A one-dimensional cluster ABC with contact forces

The real line holds one particle A of mass 4, one particle B of mass 9 and a fixed centre C. H = Σpᵢ²/2mᵢ + Σgᵢⱼδ(xᵢ − xⱼ) over three pairs (ħ = 1), where g(AB) = 1, g(AC) = −4 and g(BC) = −2. Is ABC stable, and where is the bottom E of its spectrum?

Decimal bounds, including those on the margin of stability, are rounded outwards (lower ones down, upper ones up). Percentages come from the printed bounds.

A pair of reduced mass μ has the cusp exp(−κ|x|), with κ = −μg: κ(AB) = −1 × 36/13 = −36/13, κ(AC) = 4 × 4 = 16 and κ(BC) = 2 × 9 = 18. So AC is bound at −½ × 16 × 4 = −32 and BC is bound at −½ × 18 × 2 = −18.

Share each particle's kinetic energy equally among its attractive pairs (one for A, one for B), which then have reduced masses μ(AC) = 4 and μ(BC) = 9. Dropping the AB repulsion leaves E ≥ −Σμg²/2 = −50.

Barta: E is at least the least Hψ/ψ of any positive ψ. The product ψ of the three cusps cancels every δ, and decays in each gap at the rate a = Σκ of the pairs spanning it. With vᵢ = −∂ᵢ ln ψ/mᵢ, the three orderings up to reflection have
ordering | a | v | Hψ/ψ = −Σ½mv² | probability
ABC | 172/13, 34 | −43/13, −30/13, 0 | −3698/169 − 4050/169 = −596/13 | 99/406
ACB | 172/13, 198/13 | −43/13, 0, 22/13 | −3698/169 − 2178/169 = −452/13 | 221/406
BAC | 198/13, 34 | −22/13, −61/13, 0 | −2178/169 − 7442/169 = −740/13 | 43/203
The least value, in BAC, proves E ≥ −740/13 ≥ −56.9231. The probabilities go as 1/Πa, and averaging gives E ≤ −111268/2639 ≤ −42.1629.

The v need not be a gradient. Squaring ∂ᵢ + mᵢvᵢ proves E ≥ −max Σ½mv² whenever the separation speeds of two neighbours, before and after their exchange, add up to at least −2g: −2 for AB, 8 for AC and 4 for BC. The centre C keeps v = 0. The optimum rounds to this, with v reversed and negated in mirror images.
ordering | v | Σ½mv²
ABC | −3.18, −2.24, 0 | 42.804
ACB | −3.79, 0, 1.76 | 42.6674
BAC | −1.27, −4.21, 0 | 42.70625
In ACB, for instance, AC has 3.79 + 4.21 = 8 with CAB and CB has 1.76 + 2.24 = 4 with ABC. Hence E ≥ −42.804.

For an upper bound, let the rate in a gap depend freely on the two groups that it separates: a = 14.1 for A–BC, 15.1 for B–AC and 32.7 for C–AB.
ordering | probability | v | Σ½mv² | contacts Σga
ABC | 0.2439 | −3.525, −31/15, 0 | 44.07 | 14.1 − 65.4 = −51.3
ACB | 0.5283 | −3.525, 0, 151/90 | 37.52 | −56.4 − 30.2 = −86.6
BAC | 0.2278 | −151/90, −4.4, 0 | 51.39 | 15.1 − 130.8 = −115.7
The unrounded entries give E ≤ −42.3413, and sums of 3, 8 and 24 such functions give −42.3753, −42.4467 and −42.4615 (0.73 s).

Against E ≤ −42.4615, relative gaps are 18% for shared kinetic energy, 34% for Barta and 0.59% for the unrounded v, whose bound is −42.7104 (9 ms). Dropping the AB repulsion lowers that to −50.000. Uncertified, the optimum's multipliers (and the trial state) give probability 0.495 (0.517) to ACB, 0.239 (0.244) to ABC and 0.266 (0.239) to BAC, while ⟨δ⟩ is 6.08 (6.62) for AB, 15.02 (14.96) for AC and 15.71 (15.86) for BC.

Thresholds are −32 for B + AC, −18 for A + BC and 0 for C + AB. So ABC is stable, by at least 10.4615 and at most 10.7104, against B + AC.